A rational local energy for a cosh-type well in four-dimensional hyperbolic space

(a) A particle in four-dimensional hyperbolic space of curvature −1 has H = −∇² + V with V = (1/4) cosh⁴r + sech²r − 60 sech⁴r (ħ²/2m = 1), where r is the distance from a fixed point. E₀ is its lowest energy. Bound E₀ by Barta's inequality, with a polynomial factor in the positive function, and by a trial state.
(b) As in (a), with V = (1/4) cosh⁴r + 4 sech²r − 60 sech⁴r.
(c) As in (a), with V = (1/4) cosh⁴r + 16 sech²r − 60 sech⁴r.

Bounds are rounded outwards (lower ones down, upper ones up). Gaps and percentages come from the rounded numbers as printed.

(a) The ground state has no node, so work among radial states. Here ∇²ψ = ψ″ + 3ψ′ coth r, with weight sinh³r. Put y = sech²r ∈ (0, 1], so that y′ = −2y tanh r, tanh²r = 1 − y and V = 1/(4y²) + y − 60y².

If ψ > 0 and U = Hψ/ψ, the energy of any gψ is ∫ψ²(g′² + Ug²) with the same weight, so E₀ ≥ inf U.

Take ψ = φ = (sech r)^(25/3). Then
  ψ′/φ = −(25/3) tanh r
  ∇²ψ/φ = 400/9 − 700y/9
  U = 1/(4y²) − 400/9 + 709y/9 − 60y²
  y²(U + 77/3) = 1/4 − 169y²/9 + 709y³/9 − 60y⁴ = (y − 1/5)²[(1 − y)(47/9 + 60y) + 14/45] + 43/1500 + y/45 ≥ 0
so E₀ ≥ −77/3 > −25.667.

Take ψ = (1 + 2y)φ with φ = (sech r)^(15/2). Then
  ψ′/φ = (−15/2 − 19y) tanh r
  ∇²ψ/φ = 135/4 + 239y/4 − 399y²/2
  U = (1/(4y²) + 1/(2y) − 135/4 − 235y/4 + 283y²/2 − 120y³)/(1 + 2y)
  y²(1 + 2y)(U + 191/8) = 1/4 + y/2 − 79y²/8 − 11y³ + 283y⁴/2 − 120y⁵ = (y − 1/4)²[(1 − y)(5/4 + 77y/2 + 120y²) + 77/32] + 11/512 ≥ 0
so E₀ ≥ −191/8 = −23.875.

Upper bound, from the last function. Averaging over the normalized φ², ⟨yⁿ⁺¹⟩/⟨yⁿ⟩ = (n + 6)/(n + 8), so ⟨1/y²⟩ = 21/10, ⟨1/y⟩ = 7/5, ⟨y⟩ = 3/4, ⟨y²⟩ = 7/12, ⟨y³⟩ = 7/15 and ⟨y⁴⟩ = 21/55. Then
  norm = ⟨1 + 4y + 4y²⟩ = 1 + 3 + 7/3 = 19/3
  kinetic = ⟨225/4 + 915y/4 + 76y² − 361y³⟩ = 225/4 + 2745/16 + 133/3 − 2527/15 = 24883/240
  potential = ⟨1/(4y²) + 1/y + 1 + y − 56y² − 236y³ − 240y⁴⟩ = 21/40 + 7/5 + 1 + 3/4 − 98/3 − 1652/15 − 1008/11 = −20307/88
and E₀ ≤ (24883/240 − 20307/88)/(19/3) < −20.065.

So −23.875 ≤ E₀ ≤ −20.065, a gap of 9.8% of the zero-point energy (38.7). Numerically (uncertified) E₀ ≈ −20.0895. On the same scale the lower bounds −25.667 and −23.875 miss it by 14% and 9.8%, and the upper by 0.063%.

(b) Put y = sech²r ∈ (0, 1], so that y′ = −2y tanh r, tanh²r = 1 − y and V = 1/(4y²) + 4y − 60y².

Take ψ = φ = sech⁸r. Then
  ψ′/φ = −8 tanh r
  ∇²ψ/φ = 40 − 72y
  U = 1/(4y²) − 40 + 76y − 60y²
  y²(U + 95/4) = 1/4 − 65y²/4 + 76y³ − 60y⁴ = (1 − y)[(y − 1/5)²(6 + 60y) + 1/100 + y/4 + 2y²] ≥ 0
so E₀ ≥ −95/4 = −23.75.

Take ψ = (1 + 3y)φ with φ = sech⁷r. Then
  ψ′/φ = (−7 − 27y) tanh r
  ∇²ψ/φ = 28 + 106y − 270y²
  U = (1/(4y²) + 3/(4y) − 28 − 102y + 222y² − 180y³)/(1 + 3y)
  y²(1 + 3y)(U + 87/4) = 1/4 + 3y/4 − 25y²/4 − 147y³/4 + 222y⁴ − 180y⁵ = (1 − y)[(y − 1/4)²(4 + 48y + 180y²) + 7y²/2] ≥ 0
so E₀ ≥ −87/4 = −21.75.

Upper bound. The mean energy of any trial state is at least E₀. The state ψ = (sech r)^a has ⟨yⁿ⁺¹⟩/⟨yⁿ⟩ = (2a + 2n − 3)/(2a + 2n + 1), and kinetic energy 4a²/(2a + 1). So ⟨H⟩ = 4a²/(2a + 1) + (2a − 1)(2a − 3)/(4(2a − 7)(2a − 5)) + 4(2a − 3)/(2a + 1) − 60(2a − 1)(2a − 3)/((2a + 1)(2a + 3)), which has a minimum near a = 8.69, and a = 9 gives E₀ ≤ 324/19 + 255/572 + 60/19 − 5100/133 < −17.689.

So −21.750 ≤ E₀ ≤ −17.689, a gap of 11% of the zero-point energy (38.0). Numerically (uncertified) E₀ ≈ −17.7380. On the same scale the lower bounds −23.750 and −21.750 miss it by 16% and 11%, and the upper by 0.13%.

(c) Put y = sech²r ∈ (0, 1], so that y′ = −2y tanh r, tanh²r = 1 − y and V = 1/(4y²) + 16y − 60y².

Take ψ = φ = (sech r)^(15/2). Then
  ψ′/φ = −(15/2) tanh r
  ∇²ψ/φ = 135/4 − 255y/4
  U = 1/(4y²) − 135/4 + 319y/4 − 60y²
  y²(U + 117/8) = 1/4 − 153y²/8 + 319y³/4 − 60y⁴ = (y − 1/5)²[(1 − y)(17/4 + 60y) + 53/40] + 27/1000 ≥ 0
so E₀ ≥ −117/8 = −14.625.

Take ψ = (1 + 2y)φ with φ = (sech r)^(13/2). Then
  ψ′/φ = (−13/2 − 17y) tanh r
  ∇²ψ/φ = 91/4 + 179y/4 − 323y²/2
  U = (1/(4y²) + 1/(2y) − 91/4 − 115y/4 + 267y²/2 − 120y³)/(1 + 2y)
  y²(1 + 2y)(U + 13) = 1/4 + y/2 − 39y²/4 − 11y³/4 + 267y⁴/2 − 120y⁵ = y(y − 1/5)²[(1 − y)(69/2 + 120y) + 7/4] + (133/100)(y − 5/14)² + 9/112 ≥ 0
so E₀ ≥ −13.

Upper bound, from the last function. Averaging over the normalized φ², ⟨yⁿ⁺¹⟩/⟨yⁿ⟩ = (n + 5)/(n + 7), so ⟨1/y²⟩ = 5/2, ⟨1/y⟩ = 3/2, ⟨y⟩ = 5/7, ⟨y²⟩ = 15/28, ⟨y³⟩ = 5/12 and ⟨y⁴⟩ = 1/3. Then
  norm = ⟨1 + 4y + 4y²⟩ = 1 + 20/7 + 15/7 = 6
  kinetic = ⟨169/4 + 715y/4 + 68y² − 289y³⟩ = 169/4 + 3575/28 + 255/7 − 1445/12 = 7219/84
  potential = ⟨1/(4y²) + 1/y + 1 + 16y + 4y² − 176y³ − 240y⁴⟩ = 5/8 + 3/2 + 1 + 80/7 + 15/7 − 220/3 − 80 = −22955/168
and E₀ ≤ (7219/84 − 22955/168)/6 = −2839/336 < −8.449.

So −13.000 ≤ E₀ ≤ −8.449, a gap of 13% of the zero-point energy (35.3). Numerically (uncertified) E₀ ≈ −8.4834. On the same scale the lower bounds −14.625 and −13.000 miss it by 17% and 13%, and the upper by 0.097%.